The hyperfine ground state of a trapped electron with 78 nuclei

A spin 1/2, S₁, has H = Σ A S₁·I (model values, MHz) with 6 × ³⁹K (I = 3/2, A = 40), 8 × ²³Na (I = 3/2, A = 30), 8 × ¹⁹F (I = 1/2, A = 20), 8 × ²³Na (I = 3/2, A = 15), 12 × ²³Na (I = 3/2, A = 6), 12 × ³⁹K (I = 3/2, A = 4) and 24 × ³⁹K (I = 3/2, A = 3). Bound the lowest energy E₀.

Bounds are rounded outwards (lower ones down, upper ones up), term by term in the sums for δ. Errors come from the printed bounds.

E₀ is at least the sum of the minima of H's parts, and for spins a ≤ b a dot product lies between −a(b+1) and ab. Nucleus by nucleus, E₀ ≥ −6×40×(1/2)×(3/2 + 1) − 8×30×(1/2)×(3/2 + 1) − 8×20×(1/2)×(1/2 + 1) − 8×15×(1/2)×(3/2 + 1) − 12×6×(1/2)×(3/2 + 1) − 12×4×(1/2)×(3/2 + 1) − 24×3×(1/2)×(3/2 + 1) = −1110.

Call the groups' total spins S₂ to S₈. A star of bonds has no sign problem, so by Perron–Frobenius the ground state has each at its largest size, K = 6×3/2 = 9 for S₂, 8×3/2 = 12 for S₃, 8×1/2 = 4 for S₄, 8×3/2 = 12 for S₅, 12×3/2 = 18 for S₆, 12×3/2 = 18 for S₇ and 24×3/2 = 36 for S₈. Lieb–Mattis gives its total spin, S = |9 + 12 + 4 + 12 + 18 + 18 + 36 − 1/2| = 217/2. The collinear state gives E₀ ≤ −(1/2)×(40×9 + 30×12 + 20×4 + 15×12 + 6×18 + 4×18 + 3×36) = −634, and group by group E₀ ≥ −40×(1/2)×(9 + 1) − 30×(1/2)×(12 + 1) − 20×(1/2)×(4 + 1) − 15×(1/2)×(12 + 1) − 6×(1/2)×(18 + 1) − 4×(1/2)×(18 + 1) − 3×(1/2)×(36 + 1) = −693.

Slice the couplings into nested layers, each with one coupling to a sum of spins S(…):
  10 S₁·S₂ ≥ −10×(1/2)×(9 + 1) = −50
  10 S₁·S(2,3) ≥ −10×(1/2)×(21 + 1) = −110
  5 S₁·S(2,3,4) ≥ −5×(1/2)×(25 + 1) = −65
  9 S₁·S(2,3,4,5) ≥ −9×(1/2)×(37 + 1) = −171
  2 S₁·S(2…6) ≥ −2×(1/2)×(55 + 1) = −56
  S₁·S(2…7) ≥ −1×(1/2)×(73 + 1) = −37
  3 S₁·S(2…8) ≥ −3×(1/2)×(109 + 1) = −165
So E₀ ≥ −654.

For spin 1/2 and A > 0 the ground state has every group up and the central spin down, mixed with single flip-flops. Its energy is −ΣAK/2 − δ, where the secular equation reads δ = Σ A²K/(2ΣAK + 2δ − A). Here 2ΣAK = 2536 and A²K = 40²×9 = 14400, 30²×12 = 10800, 20²×4 = 1600, 15²×12 = 2700, 6²×18 = 648, 4²×18 = 288, 3²×36 = 324. The right side falls with δ, so upper and lower bounds alternate, starting from half the largest A:
  δ ≤ 20 gives δ ≥ 14400/2536 + 10800/2546 + 1600/2556 + 2700/2561 + 648/2570 + 288/2572 + 324/2573 ≥ 5.67 + 4.24 + 0.62 + 1.05 + 0.25 + 0.11 + 0.12 = 12.06
  δ ≥ 12.06 gives δ ≤ 14400/2520.12 + 10800/2530.12 + 1600/2540.12 + 2700/2545.12 + 648/2554.12 + 288/2556.12 + 324/2557.12 ≤ 5.72 + 4.27 + 0.63 + 1.07 + 0.26 + 0.12 + 0.13 = 12.2
  δ ≤ 12.2 gives δ ≥ 14400/2520.4 + 10800/2530.4 + 1600/2540.4 + 2700/2545.4 + 648/2554.4 + 288/2556.4 + 324/2557.4 ≥ 5.713 + 4.268 + 0.629 + 1.06 + 0.253 + 0.112 + 0.126 = 12.161
  δ ≥ 12.161 gives δ ≤ 14400/2520.322 + 10800/2530.322 + 1600/2540.322 + 2700/2545.322 + 648/2554.322 + 288/2556.322 + 324/2557.322 ≤ 5.714 + 4.269 + 0.63 + 1.061 + 0.254 + 0.113 + 0.127 = 12.168
So E₀ ≥ −(2536/4 + 12.168) = −646.168, and E₀ ≤ −646.161.

From above, couple spins of sizes a and b to c (a ⊗ b → c), step by step. In a coupled state Sᵢ acts as gᵢS(X) (projection theorem), with g = 1 at first. Joining X to Y adds the energy G times the product S(X)·S(Y), where G = Σ A gᵢgⱼ over the bonds between them:
  Align S(2,3,4,5) to 37: g = 4/37 for spin 4, 9/37 for spin 9 and 12/37 for spin 12.
  Align S(6,7,8) to 72: g = 1/4 for spin 18 and 1/2 for spin 36.
  S₁ with S(2,3,4,5), 1/2 ⊗ 37 → 73/2: product (1368.75 − 0.75 − 1406)/2 = −19, G = 40×(9/37) + 30×(12/37) + 20×(4/37) + 15×(12/37) = 980/37, energy −18620/37; g scales by (0.75 − 19)/1368.75 = −1/75 and 76/75.
  S(1…5) with S(6,7,8), 73/2 ⊗ 72 → 217/2: product (11880.75 − 1368.75 − 5256)/2 = 2628, G = 6×(−1/75)×(1/4) + 4×(−1/75)×(1/4) + 3×(−1/75)×(1/2) = −4/75, energy −140.16.
So E₀ ≤ −18620/37 − 140.16 < −643.40, with S = 217/2.

Diagonalizing 8 states certifies −646.1655 ≤ E₀ ≤ −646.1654 MHz. Measured from the upper end, and relative to the 12.1654 that it gains below the collinear state, the errors are 3813% for nuclei, 385% for groups, 64% for layers, 0.021% for δ's lower bound on E₀ and 23% for the coupled state. At total Sᶻ = 217/2, ⟨Sᶻ⟩ ≈ −0.490 for S₁, 8.996 for S₂, 11.997 for S₃, 4.000 for S₄, 11.999 for S₅, 18.000 for S₆, 18.000 for S₇ and 36.000 for S₈, which add up to it apart from rounding.